Two-sided bounds on the three lowest D° levels of charges −2, −3, +6 with masses 3, 1, ∞

Particles 1, 2 and 3 have charges −2, −3, +6 and masses 3, 1, ∞, and move in continuous space. With ħ = 1,
H = p₁²/6 + p₂²/2 − 12/r₁ − 18/r₂ + 6/r₁₂,
where r₁ and r₂ are measured from particle 3.
The D° sector has L = 2 and odd parity. It has no s orbitals, so its continuum starts at E∞ = −54, the 2p energy of the pair (1, 3). Enclose its lowest levels E₁ ≤ E₂ ≤ E₃, relative to the binding energies Bₖ = E∞ − Eₖ.

Bounds and the final ranges are rounded outwards (lower ends down, upper ends up). Gaps, shortfalls and percentages in the text come from the printed numbers, unless stated otherwise.

Dropping the repulsion. Removing the positive term 6/r₁₂ lowers every level and leaves the hydrogenic energies −216/n₁² − 162/n₂², of which those with both particles above 2p lie in the continuum. So E₁ ≥ −72.000 (2p3d), E₂ ≥ −64.500 (3d2p), E₃ ≥ −64.125 (2p4d) and E₄ ≥ −60.480 (2p5d). Particle 1's orbital is named first, and the two are coupled to L = 2. The radial functions begin 2p ∝ r₁ exp(−18r₁), 3d ∝ r₁² exp(−12r₁), 3d ∝ r₂² exp(−6r₂), 2p ∝ r₂ exp(−9r₂), 4d ∝ r₂²(1 − 1.5r₂) exp(−4.5r₂) and 5d ∝ r₂²(1 − 2.4r₂ + 1.23r₂²) exp(−3.6r₂).

Bazley's projection. Part of the repulsion can be put back: summed over the lowest j of these states, Cauchy–Schwarz gives 1/r₁₂ ≥ Σ |m⟩(D⁻¹)ₘₙ⟨n| with Dₘₙ = ⟨m|r₁₂|n⟩. For 2p3d, 3d2p, 2p4d and 2p5d,
D ≈ [0.601, −0.0150, −0.184, −0.0713; −0.0150, 0.409, −0.00695, −0.00434; −0.184, −0.00695, 1.18, −0.340; −0.0713, −0.00434, −0.340, 1.92],
6D⁻¹ ≈ [10.7, 0.430, 1.87, 0.728; 0.430, 14.7, 0.177, 0.0805; 1.87, 0.177, 5.69, 1.08; 0.728, 0.0805, 1.08, 3.34],
whose diagonal keeps 92%, 86%, 86% and 79% of their mean repulsions 11.6, 17.1, 6.59 and 4.24. Adding such a matrix, unrounded, to the j energies and diagonalizing gives the bounds below, for some of the j tried. States left out keep their energies, and are named in brackets where they set a bound.
j | up to | E₁ ≥ | E₂ ≥ | E₃ ≥ | E₄ ≥
1 | 2p3d | −64.500 (3d2p) | −64.125 (2p4d) | −62.025 | −60.480 (2p5d)
2 | 3d2p | −64.125 (2p4d) | −62.027 | −60.480 (2p5d) | −58.500 (2p6d)
3 | 2p4d | −62.287 | −60.480 (2p5d) | −58.500 (2p6d) | −58.017
4 | 2p5d | −62.283 | −58.628 | −58.500 (2p6d) | −57.307 (2p7d)
5 | 2p6d | −62.280 | −58.628 | −57.307 (2p7d) | −56.946
6 | 2p7d | −62.277 | −58.627 | −56.947 | −56.532 (2p8d)
7 | 2p8d | −62.276 | −58.627 | −56.947 | −56.040
14 | 2p15d | −62.273 | −58.625 | −56.947 | −56.040

Temple and Lehmann. Take the bound on E₄ as ρ = −56.04. No level lies between E₃ and ρ, so (H − E₃)(H + 56.04) ≥ 0. Any ψ with ⟨H⟩ < −56.04 and variance σ² then gives E₃ ≥ ⟨H⟩ − σ²/(−56.04 − ⟨H⟩). Temple's bound uses the third Rayleigh–Ritz function, and Lehmann's the function that maximizes the right-hand side, among
ψ = [Aw₂P(Ω) + Aw₁P(Ω − 2)] exp(−18r₁ − 3.1r₂) + [Aw₁P(Ω − 1) + Aw₂P(Ω − 2)] exp(−4.7r₁ − 9r₂) + [Aw₂P(Ω − 2) + Aw₁P(Ω − 3)] exp(−21r₁ − 21r₂),
where wⱼ = xⱼ + iyⱼ, A = w₁z₂ − z₁w₂, and each P(n) is any polynomial of degree n in r₁, r₂, r₁₂ (absent for n < 0). For φ = Aw₂ exp(−18r₁ − 3.1r₂), with θᵢ the angle at particle i,
Hφ/φ ≈ −58.805 − 8.7/r₂ + 6/r₁₂,
[H, r₁₂]φ/φ ≈ −11/(3r₁₂) + 6 cos θ₁ + 3.1 cos θ₂ + w₁/(w₂r₁₂),
so a factor 1 + 2.25r₁₂ cancels φ's pole at r₁₂ = 0. The table gives the Ritz upper bound, that function's variance, the two lower bounds, and the gap from Lehmann to Ritz.
Ω | terms | Ritz | σ² | Temple | Lehmann | gap/B₃ | seconds
1 | 5 | −46.9 | 10.7 | – | – | – | 0.02
2 | 17 | −56.213 | 6.35 | −93 | −58.7 | 0.85 | 0.07
3 | 43 | −56.831 | 1.44 | −58.7 | −57.29 | 0.16 | 0.2
4 | 89 | −56.906 | 0.300 | −57.26 | −56.956 | 0.017 | 0.4
5 | 161 | −56.9136 | 0.0358 | −56.955 | −56.9206 | 0.0024 | 1
6 | 265 | −56.91423 | 0.00407 | −56.9189 | −56.91505 | 2.8e-4 | 4
Up to Ω = 1 the Ritz value exceeds −56.04, so no lower bound is given. Interval arithmetic certifies −56.91505 ≤ E₃ ≤ −56.91423, and the upper bound gives the scale B₃ ≈ 2.914.

A certificate of 10 terms:
ψ = (1 − 0.88r₂ + 0.63r₁₂ − 0.89r₂² − 0.098r₁r₂ − 0.95r₂r₁₂ + 0.098r₁r₁₂ + 0.6r₂³ + 0.31r₂²r₁₂) Aw₂ exp(−18r₁ − 3.1r₂) + (6.8r₁₂) Aw₂ exp(−21r₁ − 21r₂)
has ⟨H⟩ ≈ −56.816 and σ² ≈ 0.4296. Subtracting 0.4296/0.776 gives E₃ ≥ −57.37, which is 0.16 B₃ short of the upper bound. Refitting without each term in turn, with unrounded coefficients, multiplies the shortfall by 2.2, 1.2, 1.6, 1.3, 1.0, 1.6, 1.0, 2.2, 1.5, 1.2. With so few terms the bound is still weaker than Bazley's −56.947.

Where the slack in E₃ is. By quadrature, each range of the larger distance holds these shares of the Ritz function's probability and variance:
max(r₁, r₂) | probability at Ω = 4 | σ² at Ω = 2 | σ² at Ω = 4
below 0.06 | < 0.1% | 0.8% | 4.6%
0.06 to 0.4 | 1.6% | 66.7% | 77.6%
0.4 to 3 | 52.2% | 28.8% | 15.3%
3 to 7 | 46.2% | 3.7% | 2.5%
above 7 | < 0.1% | < 0.1% | < 0.1%

Level 2. The lower bound on E₃, rounded down, now serves as ρ = −56.92, with
ψ = [Aw₂P(Ω) + Aw₁P(Ω − 2)] exp(−18r₁ − 3.9r₂) + [Aw₁P(Ω − 1) + Aw₂P(Ω − 2)] exp(−5.9r₁ − 9r₂) + [Aw₂P(Ω − 2) + Aw₁P(Ω − 3)] exp(−21r₁ − 21r₂). Its first term has Hφ/φ ≈ −61.605 − 6.3/r₂ + 6/r₁₂.
Ω | terms | Ritz | σ² | Temple | Lehmann | gap/B₂ | seconds
1 | 5 | −57.836 | 6.72 | −65.2 | −62.3 | 0.98 | 0.03
2 | 17 | −58.488 | 1.36 | −59.36 | −58.87 | 0.084 | 0.08
3 | 43 | −58.560 | 0.251 | −58.72 | −58.600 | 0.0088 | 0.2
4 | 89 | −58.5658 | 0.0292 | −58.584 | −58.5710 | 0.0011 | 0.5
5 | 161 | −58.56616 | 0.00311 | −58.5681 | −58.56673 | 1.2e-4 | 1
6 | 265 | −58.566183 | 2.42e-4 | −58.56634 | −58.566243 | 1.3e-5 | 4
So −58.566243 ≤ E₂ ≤ −58.566183, and the upper bound gives the scale B₂ ≈ 4.566.

A certificate of 9 terms:
ψ = (1 − 1.5r₂ + 0.9r₁₂ + 1.8r₂² − 0.33r₁r₂ − 1.4r₂r₁₂ + 0.32r₁r₁₂ − 1.1r₂³ + 0.22r₂r₁₂²) Aw₂ exp(−18r₁ − 3.9r₂)
has ⟨H⟩ ≈ −58.558 and σ² ≈ 0.183. Subtracting 0.183/1.638 gives E₂ ≥ −58.67, which is 0.023 B₂ short of the upper bound. Refitted without each term in turn, the shortfall grows by factors of 10, 3.0, 2.7, 2.1, 1.1, 2.1, 1.1, 3.9, 1.5. With so few terms the bound is still weaker than Bazley's −58.625.

Lehmann's bound on E₂ at Ω = 4, with other proved values of ρ, each rounded down, and its shortfall from the upper bound −58.566183:
level that ρ bounds, and how | ρ | E₂ ≥ | shortfall/B₂
E₃, Bazley, j = 3 | −58.5 | −58.71 | 0.031
E₃, Bazley, j = 14 | −56.95 | −58.5711 | 0.0011
E₃, as above | −56.92 | −58.5710 | 0.0011
Lehmann's method can also skip a level. Bazley gives E₄ ≥ −56.04, and if (H − E)(H + 56.04) is negative on a two-dimensional space, then two levels lie in between, so E₂ > E. At Ω = 4 that gives E₂ ≥ −58.5696, and cuts the shortfall from 0.0011 to 7.5e-4 B₂.

Level 1. The lower bound on E₂, rounded down, now serves as ρ = −58.57, with
ψ = [Aw₂P(Ω) + Aw₁P(Ω − 2)] exp(−18r₁ − 5.2r₂) + [Aw₁P(Ω − 1) + Aw₂P(Ω − 2)] exp(−7.8r₁ − 9r₂) + [Aw₂P(Ω − 2) + Aw₁P(Ω − 3)] exp(−21r₁ − 21r₂). Its first term has Hφ/φ ≈ −67.52 − 2.4/r₂ + 6/r₁₂.
Ω | terms | Ritz | σ² | Temple | Lehmann | gap/B₁ | seconds
0 | 1 | −61.5 | 9.06 | −64.6 | −64.6 | 0.38 | 0.02
1 | 5 | −62.098 | 1.244 | −62.46 | −62.36 | 0.032 | 0.02
2 | 17 | −62.151 | 0.147 | −62.193 | −62.173 | 0.0027 | 0.07
3 | 43 | −62.1547 | 0.0170 | −62.1595 | −62.1571 | 2.9e-4 | 0.2
4 | 89 | −62.154855 | 0.00182 | −62.15537 | −62.15514 | 3.5e-5 | 0.5
5 | 161 | −62.1548629 | 2.09e-4 | −62.154922 | −62.154900 | 4.5e-6 | 1
6 | 265 | −62.1548634 | 3.02e-5 | −62.1548719 | −62.1548689 | 6.7e-7 | 4
So −62.1548689 ≤ E₁ ≤ −62.1548634, and the upper bound gives the scale B₁ ≈ 8.155.

A certificate of 8 terms:
ψ = (1 + 0.84r₁₂ + 1.3r₂² − 2.1r₁r₂ + 2.1r₁r₁₂ − 0.36r₁₂²) Aw₂ exp(−18r₁ − 5.2r₂) + (−0.06 + 0.1r₁) Aw₁ exp(−7.8r₁ − 9r₂)
has ⟨H⟩ ≈ −62.1445 and σ² ≈ 0.134. Subtracting 0.134/3.5745 gives E₁ ≥ −62.182, which is 0.0033 B₁ short of the upper bound. Refitted without each term in turn, the shortfall grows by factors of 39, 4.3, 10, 2.6, 2.6, 2.2, 1.5, 1.4.

Uncertified moments of three trial functions for E₁, where a cusp is the mean logarithmic slope of ψ/A at contact:
function | Ritz, Ω = 2 | Lehmann, Ω = 2 | Ritz, Ω = 6
⟨r₁⟩ | 0.1396 | 0.1396 | 0.1395
⟨r₂⟩ | 0.8478 | 0.8312 | 0.8531
⟨r₁₂⟩ | 0.8636 | 0.8473 | 0.8688
⟨1/r₁₂⟩ | 1.345 | 1.366 | 1.341
cusp in r₁ (Kato's value: −18) | −18.00 | −18.00 | −18.00

Bazley's slack. At j = 14, with an eigenvector of about 0.899 2p3d − 0.434 2p4d − 0.045 2p5d − 0.025 3d2p + …, the bound E₁ ≥ −62.273 falls short of the best upper bound by 0.014 B₁. By the unrounded bounds, adding the single state 3p3d recovers 2.4% of the shortfall, 3d3p 4.3%, 3p4d 0.056%, 3d4p 0.0018%, 3d4f 15% and 4p3d 0.23%. These gains needn't add, and these states together recover 21%.

What follows. Far out, particle 2 feels −12/r, so B = 72/ν² defines an effective quantum number ν. The last 3 columns show how far each lower bound falls short of the best upper one, divided by that level's scale.
k | Bₖ | ν | no repulsion | Bazley | Lehmann
1 | 8.1548634 to 8.1548689 | 2.971 to 2.972 | 1.2 | 0.014 | 6.7e-7
2 | 4.566183 to 4.566243 | 3.970 to 3.971 | 1.3 | 0.013 | 1.3e-5
3 | 2.91423 to 2.91505 | 4.969 to 4.971 | 2.5 | 0.011 | 2.8e-4